Casimir bounds for Mn₁₅ as a sawtooth chain of 7 triangles

Sites 1, 4, 6, 8, 10, 12, 15 are Mn⁴⁺ (s = 3/2); sites 2, 3, 5, 7, 9, 11, 13, 14 are Mn³⁺ (s = 2). H = Σ J Sᵢ·Sⱼ over 21 bonds (model values, cm⁻¹):
J = 40 on 1–2, 3–4, 4–5, 5–6, 6–7, 7–8, 8–9, 9–10, 10–11, 11–12, 12–13, 14–15
J = 30 on 1–3, 13–15
J = −8 on 2–3, 3–5, 5–7, 7–9, 9–11, 11–13, 13–14
Bound E₀, the lowest of its 6.4×10⁹ energies, by splitting H into solvable pieces.

Bounds are rounded outwards (lower ones down, upper ones up). Gaps, the slack and its shares come from the printed numbers.

If H is a sum of pieces, E₀ is at least the sum of their lowest eigenvalues. S(A) sums the spins on the sites A, so S(A)² = Σ s(s+1) + 2Σ Sᵢ·Sⱼ. Two such spins of sizes a and b, coupled to c (written a ⊗ b → c), have S(A)·S(B) = [c(c+1) − a(a+1) − b(b+1)]/2. Images are under (1 15)(2 14)(3 13)(4 12)(5 11)(6 10)(7 9).

Minimizing each bond, E₀ ≥ −12×40×(3/2)×(2 + 1) − 2×30×(3/2)×(2 + 1) − 7×8×2×2 = −2654. That would need S₁·S(2,3) = −2×4.5 = −9, below its minimum −7.5.

A star is a site with some of its neighbours. A linear program shares the couplings among stars:
  30 S₁·S(2,3) ≥ −30×(3/2)×(4 + 1) = −225; likewise S₁₅·S(13,14)
  40 S₄·S(3,5) ≥ −40×(3/2)×(4 + 1) = −300; likewise S₁₂·S(11,13)
  40 S₆·S(5,7) ≥ −40×(3/2)×(4 + 1) = −300; likewise S₁₀·S(9,11)
  40 S₈·S(7,9) ≥ −40×(3/2)×(4 + 1) = −300
  10 S₁·S₂ ≥ −10×(3/2)×(2 + 1) = −45; likewise S₁₄·S₁₅
  −8 S₂·S₃ ≥ −8×2×2 = −32; likewise S₁₃·S₁₄
  −8 S₃·S₅ ≥ −8×2×2 = −32; likewise S₁₁·S₁₃
  −8 S₅·S₇ ≥ −8×2×2 = −32; likewise S₉·S₁₁
  −8 S₇·S₉ ≥ −8×2×2 = −32
Pairs in several pieces get their full J: 30 + 10 = 40 on 1–2 (and pairs equivalent by symmetry). So E₀ ≥ −2×225 − 2×300 − 2×300 − 300 − 2×45 − 2×32 − 2×32 − 2×32 − 32 = −2264. Triangles such as S(1,2,3)² gain nothing.

Any state's mean energy bounds E₀ from above. A collinear state with 2, 3, 5, 7, 9, 11, 13, 14 down satisfies every bond and gives −12×120 − 2×90 − 7×32 = −1844. In a coupled state Sᵢ acts as gᵢS(A) (projection theorem), with g = 1 at first. Joining A to B adds the energy K times the product S(A)·S(B), where K = Σ J gᵢgⱼ over the bonds between them:
  Align S(2,3) to 4: g = 1/2, inner bonds −8×4 = −32.
  Align S(13,14) to 4: g = 1/2, inner bonds −8×4 = −32.
  S₁ with S(2,3), 3/2 ⊗ 4 → 5/2: product (8.75 − 3.75 − 20)/2 = −7.5, K = 40×(1/2) + 30×(1/2) = 35, energy −262.5; g scales by (3.75 − 7.5)/8.75 = −3/7 and 10/7.
  S(13,14) with S₁₅, 4 ⊗ 3/2 → 5/2: product (8.75 − 20 − 3.75)/2 = −7.5, K = 30×(1/2) + 40×(1/2) = 35, energy −262.5; g scales by (20 − 7.5)/8.75 = 10/7 and −3/7.
  S₁₁ with S(13,14,15), 2 ⊗ 5/2 → 9/2: product (24.75 − 6 − 8.75)/2 = 5, K = −8×(5/7) = −40/7, energy −200/7; g scales by (6 + 5)/24.75 = 4/9 and 5/9.
  S(11,13,14,15) with S₁₂, 9/2 ⊗ 3/2 → 3: product (12 − 24.75 − 3.75)/2 = −8.25, K = 40×(4/9) + 40×(25/63) = 2120/63, energy −5830/21; g scales by (24.75 − 8.25)/12 = 11/8 and −3/8.
  S₉ with S(11…15), 2 ⊗ 3 → 5: product (30 − 6 − 12)/2 = 6, K = −8×(11/18) = −44/9, energy −88/3; g scales by (6 + 6)/30 = 2/5 and 3/5.
  S(1,2,3) with S₅, 5/2 ⊗ 2 → 9/2: product (24.75 − 8.75 − 6)/2 = 5, K = −8×(5/7) = −40/7, energy −200/7; g scales by (8.75 + 5)/24.75 = 5/9 and 4/9.
  S(1,2,3,5) with S₄, 9/2 ⊗ 3/2 → 3: product (12 − 24.75 − 3.75)/2 = −8.25, K = 40×(25/63) + 40×(4/9) = 2120/63, energy −5830/21; g scales by (24.75 − 8.25)/12 = 11/8 and −3/8.
  S(9,11…15) with S₁₀, 5 ⊗ 3/2 → 7/2: product (15.75 − 30 − 3.75)/2 = −9, K = 40×(2/5) + 40×(11/30) = 92/3, energy −276; g scales by (30 − 9)/15.75 = 4/3 and −1/3.
  S₇ with S(9…15), 2 ⊗ 7/2 → 11/2: product (35.75 − 6 − 15.75)/2 = 7, K = −8×(8/15) = −64/15, energy −448/15; g scales by (6 + 7)/35.75 = 4/11 and 7/11.
  S(7,9…15) with S₈, 11/2 ⊗ 3/2 → 4: product (20 − 35.75 − 3.75)/2 = −9.75, K = 40×(4/11) + 40×(56/165) = 928/33, energy −3016/11; g scales by (35.75 − 9.75)/20 = 13/10 and −3/10.
  S(1…5) with S(7…15), 3 ⊗ 4 → 7: product (56 − 12 − 20)/2 = 12, K = −8×(26/55)×(11/18) = −104/45, energy −416/15; g scales by (12 + 12)/56 = 3/7 and 4/7.
  S(1…5,7…15) with S₆, 7 ⊗ 3/2 → 11/2: product (35.75 − 56 − 3.75)/2 = −12, K = 40×(11/42) + 40×(104/385) = 4916/231, energy −19664/77.
So E₀ ≤ −2×32 − 2×262.5 − 2×200/7 − 2×5830/21 − 88/3 − 276 − 448/15 − 3016/11 − 416/15 − 19664/77 < −2093.8, with S = 11/2.

method | certified E₀ | relative gap to −2177.9
21 bonds | ≥ −2654.0 | 22%
+ 75 stars | ≥ −2264.0 | 4.0%
+ 7 triangles | ≥ −2264.0 | 4.0%
+ mixtures of S(A)², S(B)², S(A)·S(B) on pairs, ≤ 6 connected sites, stars or bicliques (0.6 s) | ≥ −2264.0 | 4.0%
SDP, ⟨O†O⟩ ≥ 0 for O linear in the spins (56 moments, <0.1 s) | ≥ −2897.5 | 33%
SDP, O quadratic (2877 moments, 12 s) | ≥ −2186.3 | 0.39%
collinear | ≤ −1844.0 | 15%
coupled | ≤ −2093.8 | 3.9%
matrix-product state (80 multiplets kept, S = 11/2, 3 s) | ≤ −2177.9 | 0

Uncertified ⟨Sᵢ·Sⱼ⟩, averaged over images, in the matrix-product state (coupled state in brackets): −3.98 (−3.75) on 1–2, −3.35 (−3.75) on 1–3, 3.78 (4.00) on 2–3, −3.68 (−3.27) on 3–4, 3.70 (3.57) on 3–5, −3.59 (−3.67) on 4–5, −3.62 (−3.22) on 5–6, 3.65 (3.57) on 5–7, −3.62 (−3.42) on 6–7, −3.62 (−3.43) on 7–8, 3.65 (3.73) on 7–9. The last split's slack, −2177.9 + 2264 = 86.1, divides among its pieces by how far their means in that state (from unrounded correlations) exceed their minima:
piece | mean | minimum | share with images
40 S₆·S(5,7) | −289.6 | −300 | 24%
40 S₄·S(3,5) | −290.9 | −300 | 21%
40 S₈·S(7,9) | −289.6 | −300 | 12%
10 S₁·S₂ | −39.8 | −45 | 12%
30 S₁·S(2,3) | −220.1 | −225 | 11%
−8 S₅·S₇ | −29.2 | −32 | 7%
−8 S₃·S₅ | −29.6 | −32 | 6%
−8 S₂·S₃ | −30.3 | −32 | 4%
−8 S₇·S₉ | −29.2 | −32 | 3%